Flux 0 or π in the attractive Hubbard model on a chain with four-rings and four sites per cell

Spin-½ electrons move on an infinite one-dimensional lattice with sites A, B, C and D in each cell. Each cell's bonds, with the far end's cell offset in brackets, are of four types:
  α: A–B, A–D
  β: B–C, C–D
  γ: A–C(1)
  δ: C–C(1)
Coordination numbers are 3 for A, 2 for B and D, and 5 for C.

  H = −Σ_bonds t T_ij + Σ_sites U d_i,

with T_ij = Σ_σ (c†_iσ c_jσ + h.c.), n_i = n_i↑ + n_i↓ and d_i = n_i↑ n_i↓. Here t = 1 and U = −1. In a second model t has the opposite sign on C–C(1), in every cell. Which has the lower ground-state energy per site e, at n = 1/4, 1/2, 3/4, 1 and 5/4 electrons per site?

Bounds are rounded outwards (lower ones down, upper ones up). Gaps come from the printed numbers.

Only the product of signs around a ring matters. The mean diagonal element of the k-th power of the matrix −t_ij sums closed walks of k steps. For k = 2 to 6 it is 3, 0, 24, 0 and 225 in the first model, and 3, 0, 16, 0 and 93 in the second, so rings of four sites tell them apart.

Lower bounds come from Anderson's argument. In a symmetry-averaged state equivalent terms have equal means, so one cell of H − μ Σ n_i has the same mean as any cluster operator h with the same total coefficient for each type of term. That mean is at least the lowest level of h over all particle numbers. The equivalent sites are B ~ D. In the second model the symmetries may change signs of c, so within a type a hopping on a reversed bond counts with a minus sign. The coefficients are optimized on the sites A0 B0 C0 C1, and then on A0 B0 C0 A1 B1 C1 D1 C2, there with T_ij and S_i·S_j allowed on further pairs (S_i the spin at i), in 61 s a point. Sites are named by position, so B1 is site B of cell 1. Upper bounds are from matrix-product states of bond dimension up to 56. The gap between the two is given relative to the energy that the upper bound gains over uncorrelated sites, filled at random so as to minimize just the on-site terms.

For the first model at n = 3/4, with sites numbered from 1 as listed, the coefficients on four sites, at μ = −0.52, round to
  h = −2 T_12 − 2 T_23 − T_14 − T_34 − d_1 − 2 d_2 − 1.14 d_3 + 0.14 d_4 + 0.52 n_1 + 1.04 n_2 + 0.58 n_3 − 0.06 n_4.
With 0, 1, 2, … electrons the lowest levels are about 0.00, −2.52, −5.455, −5.449, −5.448, −5.421, −5.39, −2.40, 0.16. The proved minimum gives e ≥ [−5.4552 − 0.52 × 3]/4 ≥ −1.754.

For the second, the coefficients on four sites, at μ = −2.37, round to
  h = −2 T_12 − 2 T_23 − T_14 + T_34 − d_1 − 2 d_2 − 0.99 d_3 − 0.01 d_4 + 2.37 n_1 + 4.74 n_2 + 1.64 n_3 + 0.73 n_4.
The levels are about 0.00, −0.25, −0.714, −0.58, −0.710, 1.87, 4.25, 10.11, 14.96. The proved minimum gives e ≥ [−0.7136 − 2.37 × 3]/4 ≥ −1.956.

The table's other lower bounds, including all those on 8 sites, come from separate certificates that are not shown. Unless stated otherwise, what follows uses the better lower bound in each row.
n | model | lower bound, 4 sites | lower bound, 8 sites | upper bound | uncorrelated sites | gap
1/4 | first | −0.900 | −0.830 | −0.768 | −0.125 | 9.6%
1/4 | second | −0.745 | −0.692 | −0.658 | −0.125 | 6.4%
1/2 | first | −1.570 | −1.261 | −1.245 | −0.250 | 1.6%
1/2 | second | −1.362 | −1.268 | −1.245 | −0.250 | 2.3%
3/4 | first | −1.754 | −1.419 | −1.374 | −0.375 | 4.5%
3/4 | second | −1.956 | −1.620 | −1.562 | −0.375 | 4.9%
1 | first | −1.882 | −1.548 | −1.501 | −0.500 | 4.7%
1 | second | −2.383 | −1.746 | −1.689 | −0.500 | 4.8%
5/4 | first | −2.004 | −1.669 | −1.624 | −0.625 | 4.5%
5/4 | second | −2.206 | −1.870 | −1.812 | −0.625 | 4.9%

The second energy minus the first lies, at
  n = 1/4: between −0.692 + 0.768 = 0.076 and −0.658 + 0.830 = 0.172, so the first model is lower.
  n = 1/2: between −1.268 + 1.245 = −0.023 and −1.245 + 1.261 = 0.016, so these bounds do not decide. The trial energies agree as printed.
  n = 3/4: between −1.620 + 1.374 = −0.246 and −1.562 + 1.419 = −0.143, so the second model is lower.
  n = 1: between −1.746 + 1.501 = −0.245 and −1.689 + 1.548 = −0.141, so the second model is lower.
  n = 5/4: between −1.870 + 1.624 = −0.246 and −1.812 + 1.669 = −0.143, so the second model is lower.
The 4-site bounds already decide n = 1/4. By continuity the two energies cross between n = 1/4 and 3/4.